The second Pᵉ level of four bosons on a centre of charge 10, by projecting the repulsion

Four identical spinless bosons of unit mass and charge −1 move around a fixed charge Z = 10. In the continuum and in atomic units, H = Σᵢ(pᵢ²/2 − 10/rᵢ) + Σᵢ<ⱼ 1/rᵢⱼ. The sector Pᵉ has L = 1 and even parity, with multiplets at E₁ ≤ E₂ ≤ …. Enclose E₂.

Bounds and ranges are rounded outwards (lower ends down, upper ends up), with the blocks' levels rounded down. The shares kept and each step's gap come from the printed numbers.

Without repulsion the orbitals lie at −50/n², and Pᵉ begins with 1s²2p3p at −118.056; 1s²2p4p at −115.625; 1s²2p5p at −114.5. So E₂ ≥ −115.625. As Z → ∞ the second level becomes 1s²2p4p. The hydrogenic Slater integrals of 1s²2p4p, in units of Z, are F⁰ = 5/8 for 1s²; F⁰ = 59/243, G¹ = 112/2187 for 1s2p; F⁰ = 120149/1953125, G¹ = 270144/48828125 for 1s4p; F⁰ = 1457/26244, F² = 65/6561, G⁰ = 560/177147, G² = 2128/531441 for 2p4p.

For a projector P on pair functions, Cauchy–Schwarz gives 1/r₁₂ ≥ P(P r₁₂ P)⁻¹P (Bazley). With a single function this replaces ⟨1/r₁₂⟩ by 1/⟨r₁₂⟩. At Z = 10 the six pairs of 1s²2p4p Pᵉ are:
pair | number | ⟨1/r₁₂⟩ | ⟨r₁₂⟩ | share kept
1s² S | 1 | F⁰ = 6.250 | 0.2188 | 73%
1s2p P° | 2 | F⁰ + G¹/3 = 2.599 | 0.5108 | 75%
1s4p P° | 2 | F⁰ + G¹/3 = 0.6336 | 2.305 | 68%
2p4p Pᵉ | 1 | F⁰ − F²/5 − G⁰ + G²/5 = 0.5118 | 2.370 | 82%
Summed over pairs, that keeps 9.78 of a repulsion of 13.2.

Let P cover all pairs from 1s, 2p–4p, so that a boson outside this set feels no repulsion. Lower all omitted orbitals of each l to the first of them, written for instance ≥3d (Fox). This comparison Hamiltonian splits into blocks. The inner block, with all four in the set, has 21 states, starting at −106.907 and −105.429. The others have infinitely degenerate levels. Here are the lowest few, one for each symmetry of the core, which is named by its largest component:
1s² S + ≥3d, ≥3d: −95.400 − 50/9 − 50/9 ≥ −106.512
1s²2p P° + ≥5p: −103.821 − 50/25 ≥ −105.821
The first undercuts −105.429, so E₂ ≥ −106.512.

Next we add hydrogenic shells or compact orbitals r^(l+j) exp(−20r), j = 0, 1, …, whose one-boson levels are also replaced by lower bounds. Compact (1,1) means one s and one p in all. At each step E₂ lies above the lesser of the two block columns, and below full CI in the same orbitals, all verified in interval arithmetic. Gaps are relative to 12.248, the best CI energy's rise above −115.625, and times leave out the integrals and the other moves.
step | added | states | inner block's second level | lowest other block | CI | gap | seconds | other moves tried, and their gaps
1 | 1s, 2p–4p | 21 | −105.429 | S + ≥3d, ≥3d at −106.512 | −102.078 | 36% | 0.05 | –
2 | 5p, 3d | 104 | −105.471 | P° + ≥6p at −105.182 | −103.070 | 20% | 0.03 | compact (1,1): 27%
3 | compact (1,1) | 265 | −104.331 | P° + ≥6p at −104.047 | −103.156 | 9.6% | 0.07 | 6p: 19%
4 | compact (2,2,1) | 870 | −103.906 | P° + ≥6p at −103.634 | −103.262 | 5.3% | 0.2 | 6p: 9.4%
5 | compact (3,3,2,1) | 2952 | −103.712 | P° + ≥6p at −103.453 | −103.319 | 3.2% | 0.3 | 6p: 5.1%; 4d: 5.2%
6 | compact (5,4,3,2) | 8462 | −103.620 | P° + ≥6p at −103.370 | −103.349 | 2.2% | 3.7 | 6p: 3.1%; 4d: 3.2%
7 | compact (7,6,5,4,3) | 56499 | −103.527 | P° + ≥6p at −103.292 | −103.377 | 1.2% | 28 | 6p: 2.1%; 4d: 2.2%
Step 2 moves the limiting block's ≥3d to ≥4d for two bosons, worth 50(1/9 − 1/16 + 1/9 − 1/16) = 4.86, and the bound, now set by the inner block, gains 1.041. Thus −103.527 ≤ E₂ ≤ −103.377, from step 7.

These diagnostics are uncertified, and use unrounded values. The last CI state's repulsion of 11.2 comes mainly from the pair symmetries below. The fourth column is the share that the projection misses in each step's own CI state. The last is how far the second inner level, whichever state that then is, falls if this symmetry's repulsion is dropped.
symmetry | pairs | repulsion | missed at steps 1–7 | fall
S | 1.00 | 5.94 | 26%, 26%, 6.5%, 3.2%, 2.3%, 1.8%, 1.2% | 6.02
P° | 4.00 | 4.90 | 23%, 12%, 7.2%, 3.4%, 1.6%, 1.1%, 0.52% | 5.60
Pᵉ | 1.00 | 0.358 | 16%, 2.1%, 2.0%, 1.9%, 1.6%, 1.4%, 1.1% | 0.402
In all 0.10 is missed, 72% of it in S pairs, against a last gap of 0.150. Traces aside, the CI state (in brackets, the inner block's) has 1.999 (2.000) s and 2.000 (2.000) p bosons, and in unscreened orbitals it includes 44% (32%) 1s²2p5p, 42% (51%) 1s²2p4p, 7.9% (8.2%) 1s²2p3p and 3.0% (2.1%) 1s²3p5p.

A core with L = 0 and even parity can't couple with a free boson to Pᵉ. The Pᵉ continuum starts at the lowest P° level of three bosons, which a separate calculation puts in [−101.81, −101.80]. So E₂ is bound by 1.56 to 1.73. Step 7's other eigenvalues put E₁ in [−104.834, −104.682]. With the inner block's next level in place of its second, the lower bound on E₃ first clears −103.377 at step 6, with −103.370, and reaches −103.292 at step 7, which proves E₃ − E₂ ≥ 0.085.

Beyond first order, Δ = E₂ + (37/32)Z² − 1.32263Z lies in [−1.129, −0.978]. Projection and CI at other charges give:
Z = 6 (1s, 2p–7p, 3d + 25 compact): E₂ in [−34.733, −34.675], Δ in [−1.044, −0.985]
Z = 18 (1s, 2p–5p + 25 compact): E₂ in [−352.134, −351.737], Δ in [−1.317, −0.919]